A moment hierarchy for Fe₁₀ as a gyroelongated square bipyramid

All 10 sites are Fe³⁺ (s = 5/2). H = Σ J Sᵢ·Sⱼ over 24 bonds (model values, cm⁻¹):
J = 50 on the path 1–2–…–8, 1–4, 1–5, 1–6, 1–9, 2–6, 2–7, 2–9, 3–7, 3–8, 3–9, 4–8, 4–9, 5–8, 5–10, 6–10, 7–10, 8–10
It has 6.0×10⁷ states and 16 site symmetries. Enclose its ground-state energy E₀.

Bounds are rounded outwards (lower ones down, upper ones up). Gaps and percentages come from the printed bounds.

Luttinger–Tisza. The matrix J has det(x − J) = (x + 100)³(x − 100)(x² − 200x − 10000)(x² − 5000)². Its lowest eigenvalue is −100 (3-fold), so J + μ ⪰ 0 for μ = 100. Then H + ½Σ μSᵢ² is a sum of squares, and E₀ ≥ −½Σ μ s(s+1) = −½(10×100×8.75) ≥ −4375.0. With s² instead, unentangled states have ⟨H⟩ ≥ −3125.0.

Or split H into solvable pieces and their symmetry images, and add up the minima. S(A) sums the spins on the sites A:
  12.5 S(1,2,6)² ≥ 12.5×(1/2)×(3/2) = 9.375 [8 images]
  12.5 S(1,2,9)² ≥ 12.5×(1/2)×(3/2) = 9.375 [8 images]
Pairs in several pieces get their full J: 2×25 = 50 on 1–2, 1–5, 1–9 (and pairs equivalent by symmetry). Subtract the squares' s(s+1) terms, 600×8.75 = 5250. So E₀ ≥ 8×9.375 + 8×9.375 − 5250 = −5100. Luttinger–Tisza's optimum would make 12.5 S(1,2,9)² ≈ 0.0, below its minimum.

From above, couple spins of sizes a and b to c (a ⊗ b → c), step by step. In a coupled state Sᵢ acts as gᵢS(A) (projection theorem), with g = 1 at first. Joining A to B adds the energy K times the product S(A)·S(B), where K = Σ J gᵢgⱼ over the bonds between them:
  Align S(1,3) to 5: g = 1/2.
  Align S(2,4) to 5: g = 1/2.
  Align S(5,7) to 5: g = 1/2.
  Align S(6,8) to 5: g = 1/2.
  S(5,7) with S(6,8), 5 ⊗ 5 → 5: product (30 − 30 − 30)/2 = −15, K = 4×50×(1/2)×(1/2) = 50, energy −750; g scales by 1/2 and 1/2.
  S(5,6,7,8) with S₁₀, 5 ⊗ 5/2 → 5/2: product (8.75 − 30 − 8.75)/2 = −15, K = 4×50×(1/4) = 50, energy −750; g scales by (30 − 15)/8.75 = 12/7 and −5/7.
  S(5,6,7,8,10) with S₉, 5/2 ⊗ 5/2 → 5: product (30 − 8.75 − 8.75)/2 = 6.25, K = 0, energy 0; g scales by 1/2 and 1/2.
  S(2,4) with S(5…10), 5 ⊗ 5 → 5: product (30 − 30 − 30)/2 = −15, K = 4×50×(3/14)×(1/2) + 2×50×(1/2)×(1/2) = 325/7, energy −4875/7; g scales by 1/2 and 1/2.
  S(1,3) with S(2,4…10), 5 ⊗ 5 → 0: product (0 − 30 − 30)/2 = −30, K = 6×50×(1/4)×(1/2) + 4×50×(3/28)×(1/2) = 675/14, energy −10125/7.
So E₀ ≤ −2×750 − 4875/7 − 10125/7 = −25500/7, with S = 0.

Matrix-product states of spin 0 keeping 10, 30, 100 and 300 multiplets (4 s) certify E₀ ≤ −3635.2, −3719.3, −3724.7 and −3724.8. From below, minimize ⟨H⟩ over moments that obey ⟨O†O⟩ ≥ 0 for O in a growing span of operators, and two commutator conditions that any ground state meets. Quadratics are Sᵢ·Sⱼ, Sᵢ×Sⱼ and the symmetric traceless tensors SᵢᵃSⱼᵇ (also with i = j). Gaps are relative to the best trial energy, −3724.8:
  the identity and the 10 spins, which is Luttinger–Tisza with the best μ (7 moments, <0.1 s): E₀ ≥ −4375.0, gap 17%
  + quadratics on the 24 bonds (76 moments, <0.1 s): E₀ ≥ −3827.4, gap 2.8%
  + quadratics on 44 pairs within distance 2 (99 moments, 0.1 s): E₀ ≥ −3772.3, gap 1.3%
  + quadratics on all 45 pairs (99 moments, 0.1 s): no gain at this precision
  + ⟨[H, Sᵢ·Sⱼ×Sₖ]⟩ = 0 (99 moments, <0.1 s): E₀ ≥ −3767.5, gap 1.1%
  + ⟨[O†, [H, O]]⟩ ≥ 0 (99 moments, 0.4 s): E₀ ≥ −3759.2, gap 0.92%
  + Sᵢ(Sⱼ·Sₖ) and Sᵢ·Sⱼ×Sₖ on connected sites (868 moments, 2 s): E₀ ≥ −3737.1, gap 0.33%
So −373.71 ≤ E₀/10 ≤ −372.48. Entanglement gains at least −3125 + 3724.8 = 599.8 cm⁻¹, and the enclosure's width, 12.3, is 2.1% of that.

The quadratics gain 602.7 in reaching −3772.3. That bound falls to −3860.4 (15% of the gain lost) without Sᵢ·Sⱼ, falls to −4291.2 (86% of the gain lost) without Sᵢ×Sⱼ and falls to −3772.9 (under 1% of the gain lost) without the tensors.

Uncertified mean ⟨Sᵢ·Sⱼ⟩ in the last relaxation (trial state in brackets):
  distance 1: −3.85 (−3.68) on 8 pairs like 1–2, −1.93 (−1.99) on 8 pairs like 1–5, −3.56 (−3.64) on 8 pairs like 1–9
  distance 2: 5.85 (5.88) on 4 pairs like 1–3, −1.16 (−1.28) on 8 pairs like 1–7, 2.84 (2.91) on 8 pairs like 1–10
  distance 3: −5.89 (−5.83) on 9–10
The pieces' gap of 37% arises as the trial state's unrounded correlations give 12.5 S(1,2,6)² ≈ 137 against 9.375 and 12.5 S(1,2,9)² ≈ 54 against 9.375.

With ⟨H⟩ at most the trial energy, quadratics and commutators certify that in any ground state ⟨Sᵢ·Sⱼ⟩, averaged over the 8 pairs like 1–5, is in [−3.12, −1.24], out of [−8.75, 6.25]. Likewise S(S+1) ≤ 2.3, so the total spin is at most 1.